Beyond T2 with three-electron density matrices: chloramine (H₂NCl) with N–H at 1.7 Å, (6e, 6o)

The model geometry is Cs, with these bond lengths in Å: N–Cl 1.75; each N–H 1.02. Angles: H1–N–H2 105°, H1–N–Cl 104°. From there N–H1 and N–H2 are set to 1.7 Å, the pieces moving rigidly. H is the Coulomb Hamiltonian of 6 electrons in the 6 natural orbitals of a ¹A′ CASSCF/cc-pVDZ solution, with 10 inner orbitals (8 a′, 2 a″) kept full. This finite model is defined by its integrals in double precision, and its lower bounds say nothing about the continuum.

Orbitals (Cs labels; main atomic weights):
1 (a′): σ(N–Cl); Cl 3p 52%, N 2p 46%
2 (a″): σ(N–H); N 2p 53%, H 1s 46%
3 (a′): σ(N–H); N 2p 56%, H 1s 42%
4 (a′): σ*(N–H); H 1s 54%, N 2p 38%
5 (a″): σ*(N–H); H 1s 54%, N 2p 45%
6 (a′): σ*(N–Cl); N 2p 45%, Cl 3p 43%

The determinant Φ with occupations |222000⟩ lies at −514.7996 hartree. E is H's lowest singlet eigenvalue, in millihartree (mEh) from there, and −E will be called the correlation energy. How much of the gap that the two-electron conditions leave do the four three-electron conditions close, and which of them matter?

Energy bounds are rounded outwards (lower ones down, upper ones up). The gaps and percentages that follow come from the printed numbers, except the last sentence's shares, which are rounded to add up to 100%.

⟨H⟩ is linear in the one- and two-electron density matrices (the moments), so its minimum under conditions that every state obeys is a lower bound, here certified in interval arithmetic. The minimizing moments are called the optimum. With annihilators a, occupations n = a†a and their total N, ⟨B†B⟩ ≥ 0 for any linear combination B of monomials aa (D), a†a† (Q) or a†a (G). For aaa (T1) or a†aa (T2), the three-electron terms cancel in ⟨B†B + BB†⟩ ≥ 0. The moments are spin-invariant, and obey the sum rules ⟨X(N − 6)⟩ = ⟨XS_z⟩ = 0 for X = 1 or a†a.

Full CI (95 ¹A′ functions) gives a state Ψ with the leading weights |222000⟩ 0.797, |211110⟩ 0.072, |220200⟩ 0.041, |202020⟩ 0.032, |022002⟩ 0.016, |202200⟩ 0.0099. Ψ proves E ≤ −171.4156 and is numerically exact, so a lower bound's gap to that is its own slack. With two-electron moments alone:
conditions | E ≥ | gap | gap over −E | seconds
DQG | −181.02 | 9.6044 | 5.6% | 0.1
DQG+T1 | −175.18 | 3.7644 | 2.2% | 0.3
DQG+T1+T2 | −172.308 | 0.8924 | 0.52% | 0.8

T1 and T2 each ask only that a sum of two squares be positive. With three-electron moments as further unknowns, each square can be held positive alone: ⟨B†B⟩ ≥ 0 for B of type aaa (D3) and a†a†a† (Q3), which add up to T1, and a†aa (E3) and a†a†a (F3), which add up to T2. The sum rules, now also with X = a†a†aa, tie the 20 electron triples to the 15 pairs. The unknowns grow from 204 to 1,579, and the new conditions are matrices of these sizes, by spatial symmetry.
operators | a′ | a″
D3, Q3, spin 1/2 | 36 | 34
D3, Q3, spin 3/2 | 8 | 12
E3, F3, spin 1/2 | 112 | 104
E3, F3, spin 3/2 | 44 | 46

Each line below adds some of them to DQG+T1+T2. An eigenvalue is the least value of a condition's mean square over B with coefficients of norm 1, and the last column has those below −10⁻⁵ of the conditions left out, at the optimum found. That optimum is uncertified. Its three-electron moments do not enter ⟨H⟩ and need not be unique, so one violated inequality can sometimes be mended at no cost, even where the whole condition cannot.
added | E ≥ | gap over −E | share of the DQG+T1+T2 gap closed | seconds | eigenvalues
D3 and Q3 | −172.300 | 0.52% | 0.9% | 5.5 | E3 −0.0041, F3 −0.0046
E3 | −171.5249 | 0.064% | 88% | 8.2 | D3 −0.00002, Q3 −0.00051, F3 −0.00069
F3 | −171.5310 | 0.067% | 87% | 8.3 | D3 −0.00091, Q3 −0.00003, E3 −0.00098
E3 and F3 | −171.4786 | 0.037% | 93% | 9.7 | D3 −0.00001
all four | −171.4773 | 0.036% | 93% | 11 | –

With D3 and Q3, the optimum violates F3, for example on orbitals 2, 3 [σ(N–H)] and 4, 5 [σ*(N–H)]. Take B₁ = a†₄↑a†₅↑a₃↓ and B₂ = a†₂↑a†₄↑a₄↓.
rounded mean of | Ψ | optimum
B₁†B₁ = n₃↓(1−n₄↑)(1−n₅↑) = n₃↓ − n₃↓n₄↑ − n₃↓n₅↑ + n₃↓n₄↑n₅↑ | 0.8167 | 0.8137
B₂†B₂ = (1−n₂↑)(1−n₄↑)n₄↓ | 0.0189 | 0.0189
B₁†B₂ = −(1−n₄↑)a†₂↑a†₃↓a₅↑a₄↓ | 0.1234 | 0.1257
In the last column the cross term's size exceeds the Cauchy–Schwarz limit √(0.8137×0.0189) = 0.1240. For B = B₁ − 6B₂, ⟨B†B⟩ = 0.8137 + 36×0.0189 − 12×0.1257 = −0.0143, against 0.0163 in Ψ. T2 lets this pass, because the optimum's ⟨BB†⟩ is about 0.67, which makes up for it. Imposing this 2×2 block alone gains next to nothing.

With E3, the optimum violates F3, for example on orbitals 2, 3 [σ(N–H)], 4, 5 [σ*(N–H)] and 6 [σ*(N–Cl)]. Take B₁ = a†₄↓a†₅↑a₆↓, B₂ = a†₄↑a†₅↓a₆↓, B₃ = a†₂↑a†₃↓a₆↓ and B₄ = a†₂↓a†₃↑a₆↓.
rounded mean of | Ψ | optimum
B₁†B₁ = (1−n₄↓)(1−n₅↑)n₆↓ = n₆↓ − n₄↓n₆↓ − n₅↑n₆↓ + n₄↓n₅↑n₆↓ | 0.019862 | 0.019963
B₂†B₂ = (1−n₄↑)(1−n₅↓)n₆↓ | 0.019363 | 0.019456
B₃†B₃ = (1−n₂↑)(1−n₃↓)n₆↓ | 0.001674 | 0.001657
B₄†B₄ = (1−n₂↓)(1−n₃↑)n₆↓ | 0.001637 | 0.001607
B₁†B₂ = n₆↓a†₄↑a†₅↓a₅↑a₄↓ | −0.000921 | −0.000766
B₁†B₃ = n₆↓a†₂↑a†₃↓a₅↑a₄↓ | −0.004011 | −0.003945
B₁†B₄ = n₆↓a†₂↓a†₃↑a₅↑a₄↓ | 0.003249 | 0.003088
B₂†B₃ = n₆↓a†₂↑a†₃↓a₅↓a₄↑ | 0.003182 | 0.003038
B₂†B₄ = n₆↓a†₂↓a†₃↑a₅↓a₄↑ | −0.003908 | −0.003836
B₃†B₄ = n₆↓a†₂↓a†₃↑a₃↓a₂↑ | −0.000950 | −0.000682
For B = B₁ − B₂ + 3B₃ − 3B₄, the last column gives ⟨B†B⟩ = 0.019963 + 0.019456 + 9×0.001657 + 9×0.001607 + 2×0.000766 − 6×0.003945 − 6×0.003088 − 6×0.003038 − 6×0.003836 + 18×0.000682 = −0.000839, against 0.001866 in Ψ. T2 lets this pass, because the optimum's ⟨BB†⟩ is about 13, which makes up for it. Imposing this 4×4 block alone gains next to nothing.

The optima can be compared with Ψ. In this selection, n with no arrow counts both spins, and S is an orbital's spin.
rounded mean of | Ψ | all four | DQG+T1+T2 | DQG
n₁ | 1.946 | 1.946 | 1.945 | 1.939
n₂ | 1.815 | 1.814 | 1.814 | 1.810
n₃ | 1.804 | 1.804 | 1.803 | 1.789
n₄ | 0.204 | 0.204 | 0.204 | 0.212
n₅ | 0.178 | 0.178 | 0.180 | 0.189
n₆ | 0.053 | 0.054 | 0.055 | 0.061
a†₄↑a†₄↓a₃↓a₃↑ | −0.203 | −0.203 | −0.204 | −0.218
a†₅↑a†₅↓a₂↓a₂↑ | −0.185 | −0.185 | −0.187 | −0.201
a†₆↑a†₆↓a₁↓a₁↑ | −0.140 | −0.140 | −0.140 | −0.151
S₂·S₃ | −0.056 | −0.056 | −0.057 | −0.058
S₄·S₅ | −0.056 | −0.056 | −0.057 | −0.058

So −171.4773 ≤ E ≤ −171.4156. The three-electron conditions divide the gap by about 0.8924/0.0617 = 14, for 14 times the run time. What is left is the sum of the certificate's squares in Ψ. In the one found, before rounding, F3 holds 50%, E3 holds 47% and the others 3%.